Two-mode Rabi model with a Kerr term: can a converged truncation be trusted?

A doublet (σz = ±1, σ₊ = σ₋† = |↑⟩⟨↓|) couples to untruncated oscillators a and b. In units of a's quantum,
H = a†a + b†b + 6σz + 0.001a†²a² + 1.02(ab + a†b†)(σ₊ + σ₋).
Among the states that H connects to |0,2,↓⟩ (no quanta in a, two in b), the lowest level seems to settle when a few are kept. Is that plateau the sector's ground energy?

Bounds are rounded outwards (lower ones down, upper ones up). Gaps and percentages come from the printed numbers, and the percentage for the plateau is rounded up.

abσ₊ annihilates |0,2,↓⟩, and a†b†σ₊ and a†b†σ₋ alternately generate |0,2,↓⟩, |1,3,↑⟩, |2,4,↓⟩, |3,5,↑⟩, |4,6,↓⟩, …. In this chain d(n) = ⟨n|H|n⟩ and β(n) = ⟨n−1|H|n⟩², counting sites from 0.
|2j,2j+2,↓⟩: d(2j) = 2j + (2j+2) − 6 + 0.001(2j)(2j−1) = 0.004j² + 3.998j − 4, β(2j) = 1.0404(2j+2)(2j).
|2j+1,2j+3,↑⟩: d(2j+1) = (2j+1) + (2j+3) + 6 + 0.001(2j+1)(2j) = 0.004j² + 4.002j + 10, β(2j+1) = 1.0404(2j+3)(2j+1).
Thus d = −4, 10, 0.002, 14.006, 4.012, 18.02, 8.03, 22.042, … and β = 0, 3.1212, 8.3232, 15.606, 24.9696, 36.414, 49.9392, 65.5452, ….

Cut after sites 1, 2, 3, 4, 6 and 8, the chain gives the upper bounds −4.21950, −4.25379, −4.26396, −4.26671, −4.26792 and −4.26807.

Further along, a flat wave of alternating sign has about this energy:
n | (d(n) + d(n+1))/2 | β(n+1) | β(n+2) | mean d minus both √β
2 | 7.004 | 15.606 | 24.9696 | −1.94
4 | 11.016 | 36.414 | 49.9392 | −2.09
10 | 23.1 | 148.7772 | 174.7872 | −2.32
20 | 43.4 | 502.5132 | 549.3312 | −2.45
40 | 84.6 | 1834.2252 | 1922.6592 | −2.08
100 | 213 | 10823.2812 | 11036.5632 | 3.91
200 | 443 | 42451.4412 | 42872.8032 | 29.9
400 | 963 | 168131.7612 | 168969.2832 | 142

For any weight q > 0, a link can lower the energy by at most qψ(n)² + (β/q)ψ(n−1)², by a completed square. So H ≥ diag R, with R(n) = d(n) − q(n) − β(n+1)/q(n+1) and q(0) = 0. The weights q(2j) = 0.9(2j+2) and q(2j+1) = 1.02(2j+3) give, for n ≥ 1,
R(2j) = 0.004j² + 3.998j − 4 − 0.9(2j+2) − 1.02(2j+1) = 0.004j² + 0.158j − 6.82,
R(2j+1) = 0.004j² + 4.002j + 10 − 1.02(2j+3) − 1.156(2j+2) = 0.004j² − 0.35j + 4.628.
So the lowest energy is E ≥ R(2) = −6.658.

Now keep up to 25 sites exact. Positive Schur pivots on those sites prove each lower bound. With S = d(0) − E ≈ 0.268:
last site kept | lower (pivots) | upper (chain cut there) | gap/S | time
3 | −6.49 (tail) | −4.26 | 8.3 | 4 ms
6 | −6.13 (tail) | −4.26 | 7.0 | 4 ms
10 | −5.73 (tail) | −4.26 | 5.5 | 5 ms
14 | −5.30 (tail) | −4.26 | 3.9 | 5 ms
19 | −4.84 (tail) | −4.26 | 2.2 | 5 ms
24 | −4.2681010679 | −4.2681010671 | 3.0e-9 | 6 ms
(tail): set by the least R further out.

So the plateau is the lowest level, to within 0.02% of S. The last trial state peaks on site 0, |0,2,↓⟩, with ⟨a†a⟩ ≈ 0.0680, ⟨b†b⟩ ≈ 2.07 and ⟨σz⟩ ≈ −0.953 (uncertified). The first bound is short by 892% of S.